13 spin-polarized electrons on Haldane's sphere at 2l = 24 with Coulomb repulsion in the n = 2 level

N = 13 spin-polarized electrons share the 25 orbitals of one Landau level on a sphere, a finite shell with l = 12. That is the value 2l = 2 N − 2 of the composite-fermion liquid ν = 1/2 state. With n_m the number of pairs of angular momentum 2l − m (m odd), and Haldane's pseudopotentials V_m as coefficients,
H = 0.4289 n₁ + 0.3904 n₃ + 0.3317 n₅ + 0.2671 n₇ + 0.2353 n₉ + 0.2156 n₁₁ + 0.2021 n₁₃ + 0.1926 n₁₅ + 0.1859 n₁₇ + 0.1812 n₁₉ + 0.1782 n₂₁ + 0.1765 n₂₃.
These are the rounded values for 1/r (in units of e²/εℓ) in the n = 2 Landau level, with r the chord in magnetic lengths ℓ and radius √10. There is no neutralizing background. Bound the ground-state energy E.

Bounds are rounded outwards (lower ones down, upper ones up), and the certificate's constant down. Gaps come from the printed numbers.

The 12 numbers n_m ≥ 0 sum to 78. Spread evenly over the pair states they give 22.675, the mean energy of all 5,200,300 states. The occupations 1111000000000111111111000 of the L_z orbitals give E ≤ 22.026. An unrestricted determinant (0.2 s) gives E ≤ 22.004. The best vector in 110,780 occupation states (24 s) gives E ≤ 21.909. Gaps to the best upper bound are given as shares of the 0.766 gained below that mean.

Minimizing ⟨H⟩ over mean n_m, under conditions that every state obeys, bounds E from below. The rank-k density multipole has the square G_k = 13 + 2 Σ R_k(m) n_m ≥ 0, where the 6j symbol in R_k(m) = 25(−1)^m{12 12 24−m; 12 12 k} makes it a polynomial in x = (24 − m)(25 − m)/312 − 1: R₁ = x, R₂ = (312 x² + x − 104)/207. The twelve holes form h_m = n_m − (1/25) w_m ≥ 0 pairs in a channel of w_m states, so n₁ ≥ 47/25, n₃ ≥ 43/25, n₅ ≥ 39/25 and so on.
With G₁ alone, the minimum 20.082 has n₇ = 598/11 and n₉ = 260/11, where R₁ ≈ −0.019, −0.231 and G₁ = 0. Dually, with rounded multipliers, every V_m ≥ 0.2699 + 0.1503 R₁, and Σ R_k n_m ≥ −6.5, so E ≥ 78·0.2699 − 6.5·0.1503 ≥ 20.075.
With G₁ and G₂ alone, the minimum 21.330 has n₁ = 987/55, n₉ ≈ 51.61 and n₂₃ ≈ 8.45, where R₂ ≈ 0.393, −0.423, 0.981 and G₁ = G₂ = 0. Dually, again with rounded multipliers, every V_m ≥ 0.2902 + 0.1578 R₁ + 0.0439 R₂, so E ≥ 78·0.2902 − 6.5·0.2017 ≥ 21.324.
With G₁, …, G₅ alone, the minimum 21.430 has n₁ ≈ 15.68, n₇ ≈ 27.81, n₉ ≈ 17.45 and n₁₇ ≈ 17.07, where R₅ ≈ −0.447, −0.008, −0.330, 0.380 and G₁ = G₂ = G₅ = 0.
With G₁, …, G₆ alone, the minimum 21.523 has n₁ ≈ 16.55, n₃ ≈ 1.55, n₇ ≈ 26.39, n₁₁ ≈ 1.82, n₁₃ ≈ 30.63 and n₂₃ ≈ 1.05, where R₆ ≈ −0.457, 0.335, −0.324, 0.305, 0.249, 0.865 and G₁ = G₂ = G₄ = G₅ = G₆ = 0.
Each row gives the bound, and the multipole that its minimum violates most, both from unrounded n_m.
conditions | E ≥ | gap | worst multipole | time
G_k, k ≤ 1 | 20.082 | 239% | G₂ = −62 | <1 ms
G_k, k ≤ 2 | 21.330 | 76% | G₅ = −52 | <1 ms
G_k, k ≤ 3 | 21.330 | 76% | G₅ = −52 | <1 ms
G_k, k ≤ 4 | 21.330 | 76% | G₅ = −52 | <1 ms
G_k, k ≤ 5 | 21.430 | 63% | G₆ = −36 | <1 ms
G_k, k ≤ 6 | 21.523 | 50% | G₇ = −21 | 1 ms
G_k, k ≤ 8 | 21.635 | 36% | G₁₁ = −8.2 | 2 ms
G_k, k ≤ 10 | 21.636 | 36% | G₁₁ = −7.3 | 2 ms
G_k, k ≤ 12 | 21.642 | 35% | G₁₅ = −6.6 | 3 ms
G_k, k ≤ 16 | 21.645 | 34% | all ≥ 0 | 4 ms
all G_k, holes | 21.654 | 33% | all ≥ 0 | 9 ms
Onsager's choice, subtracting the potential's own multipole expansion, gives 20.681 (gap 160%).

A rounded certificate for the full linear program subtracts
0.0877 G₁ + 0.0232 G₂ + 0.0126 G₅ + 0.0097 G₆ + 0.0064 G₇ + 0.0003 G₁₅ + 0.0077 h₅ + 0.0046 h₁₉ + 0.0128 h₂₁ + 0.0213 h₂₃
from H, leaving the constant −1.79853 and pair energies ≥ 0.30059. So E ≥ 78·0.30059 − 1.79853 ≥ 21.647. The best trial state's excess of 0.262 over that sits, by unrounded values, in G₅ (20%), G₇ (19%), G₆ (18%), h₅ (18%), G₂ (13%) and h₂₁ (4%), with the other 8% in smaller terms. The unrounded certificate, which isn't printed, proves the stronger 21.654.

For cubic O, O†O + OO† has no three-body part, so it constrains the n_m too. Its positivity for O = a†a†a† (T1: 31 blocks up to 4×4, 30 ms) gives 21.793 (gap 15%). Adding O = a†a†a (T2: 35 blocks up to 12×12, 0.1 s) gives 21.836 (gap 9.5%). In all, 21.836 ≤ E ≤ 21.909, with the lower bound from the run with T2, whose own certificate isn't printed.

The mean n_m for m ≤ 19 at each optimum, and the structure factor from all the unrounded n_m (uncertified):
m | x | spread evenly | linear program | + T1, T2 | best trial
1 | 0.77 | 12.22 | 14.46 | 12.41 | 11.58
3 | 0.48 | 11.18 | 5.31 | 7.30 | 8.32
5 | 0.22 | 10.14 | 1.56 | 6.15 | 7.58
7 | −0.02 | 9.10 | 18.68 | 12.52 | 10.75
9 | −0.23 | 8.06 | 3.82 | 9.43 | 10.07
11 | −0.42 | 7.02 | 14.76 | 10.23 | 9.62
13 | −0.58 | 5.98 | 8.42 | 7.55 | 7.11
15 | −0.71 | 4.94 | 7.77 | 5.90 | 5.57
17 | −0.82 | 3.90 | 2.38 | 3.50 | 3.78
19 | −0.90 | 2.86 | 0.44 | 1.78 | 2.24
G_k/13 for k = 1, …, 12, linear program: 0, 0, 2.39, 0.06, 0, 0, 0, 1.03, 0.84, 0.11, 0, 1.03.
+ T1, T2: 0.00, 0.08, 1.65, 0.38, 0.20, 0.24, 0.45, 0.68, 0.59, 0.45, 0.48, 0.76.
Best trial: 0.00, 0.11, 1.40, 0.42, 0.32, 0.38, 0.58, 0.57, 0.57, 0.54, 0.55, 0.66.

Adding ⟨H⟩ ≤ 21.909 and extremizing each quantity proves that every ground state has 10.31 ≤ ⟨n₁⟩ ≤ 13.20, 5.76 ≤ ⟨n₃⟩ ≤ 10.37, 9.57 ≤ ⟨G₃⟩ ≤ 22.69 and G₁ ≤ 0.940. As L(L + 1) = 156 G₁, its angular momentum is L ≤ 11, out of a possible 78.